Five impenetrable particles of unequal masses

Point particles of masses 4, 4, 1, 6 and 6 keep that order in a hard box of length 1. H = −Σ(1/mᵢ)∂ᵢ², and ψ vanishes at every contact, so this is a billiard in a 5-simplex. Bound its ground energy E, in units of π².

Bounds are rounded outwards (lower ones down, upper ones up). Percentages come from the printed bounds.

Equal masses m are free fermions with E = 55/m, and adding mass lowers E, so 55/6 ≤ E ≤ 55.

Let s₀, …, s₅ be the gaps. Their product φ is positive, and its local energy Hφ/φ, whose minimum is a lower bound (Barta), is 1/(2s₀s₁) + 1/(2s₁s₂) + 2/(s₂s₃) + 1/(3s₃s₄) + 1/(3s₄s₅). Apply AM–GM with the weights (5, 3, 8, 2, 5)/23. The resulting monomial is least at s = (5, 8, 11, 10, 7, 5)/46, so π²E ≥ 8×23³/(5¹⁰·7⁷·8¹⁶·10¹⁰·11¹¹·12⁵·20⁵·30⁵)^(1/23), or E ≥ 10.79.

Dropping the kinetic energy of every (k + 1)-th particle turns it into a wall that may stand anywhere. A block between walls costs e/length², and by Hölder the blocks together cost at least (Σ∛e)³. Unequal blocks are triangles and tetrahedra, certified by finite elements. Their e and all cube roots are rounded down.

k | frozen particles | blocks' masses and e | cost
1 | 1, 3, 5 | (4) 1/4; (6) 1/6 | (0.629 + 0.550)³ ≥ 1.638
1 | 2, 4 | (4) 1/4; (1) 1; (6) 1/6 | (0.629 + 1 + 0.550)³ ≥ 10.34
2 | 1, 4 | (4, 1) 2.812; (6) 1/6 | (1.411 + 0.550)³ ≥ 7.541
2 | 2, 5 | (4) 1/4; (1, 6) 2.475 | (0.629 + 1.352)³ ≥ 7.774
2 | 3 | (4, 4) 5/4; (6, 6) 5/6 | (1.077 + 0.941)³ ≥ 8.217
3 | 1, 5 | (4, 1, 6) 5.466 | (1.761)³ ≥ 5.461
3 | 2 | (4) 1/4; (1, 6, 6) 5.220 | (0.629 + 1.734)³ ≥ 13.19
3 | 3 | (4, 4) 5/4; (6, 6) 5/6 | (1.077 + 0.941)³ ≥ 8.217
3 | 4 | (4, 4, 1) 6.327; (6) 1/6 | (1.849 + 0.550)³ ≥ 13.80

Each particle moves in k of its k + 1 rows, so E ≥ 1.638 + 10.34 ≥ 11.97, E ≥ (7.541 + 7.774 + 8.217)/2 ≥ 11.76 and E ≥ (5.461 + 13.19 + 8.217 + 13.80)/3 ≥ 13.55. From above, try Πsᵃ, with a power a for each gap.

gap | adjacent Σ1/m | a | Σ(1/m)/(2a − 1) | mean s
s₀ | 1/4 | 1 | 1/4 | 3/22 = 0.136
s₁ | 1/4 + 1/4 = 1/2 | 5/4 | 1/3 | 3.5/22 = 0.159
s₂ | 1/4 + 1 = 5/4 | 7/4 | 1/2 | 4.5/22 = 0.205
s₃ | 1 + 1/6 = 7/6 | 7/4 | 7/15 | 4.5/22 = 0.205
s₄ | 1/6 + 1/6 = 1/3 | 5/4 | 2/9 | 3.5/22 = 0.159
s₅ | 1/6 | 1 | 1/6 | 3/22 = 0.136

With Σ(2a + 1) = 22 and the fourth column's sum, Dirichlet's integral gives π²E ≤ 21×20×(349/180)/4. A polynomial factor improves on it:

degree | terms | E ≤ | excess over 13.80 | time
0 | 1 | 20.63 | 49% | 5 ms
1 | 6 | 19.98 | 45% | 5 ms
2 | 21 | 18.50 | 34% | 6 ms
3 | 56 | 17.94 | 30% | 9 ms

So 13.80 ≤ E ≤ 17.94, where the lower bound is the cost of freezing particle 4, since each row is a bound by itself. The last trial state has the mean gaps (0.132, 0.165, 0.222, 0.218, 0.146, 0.117).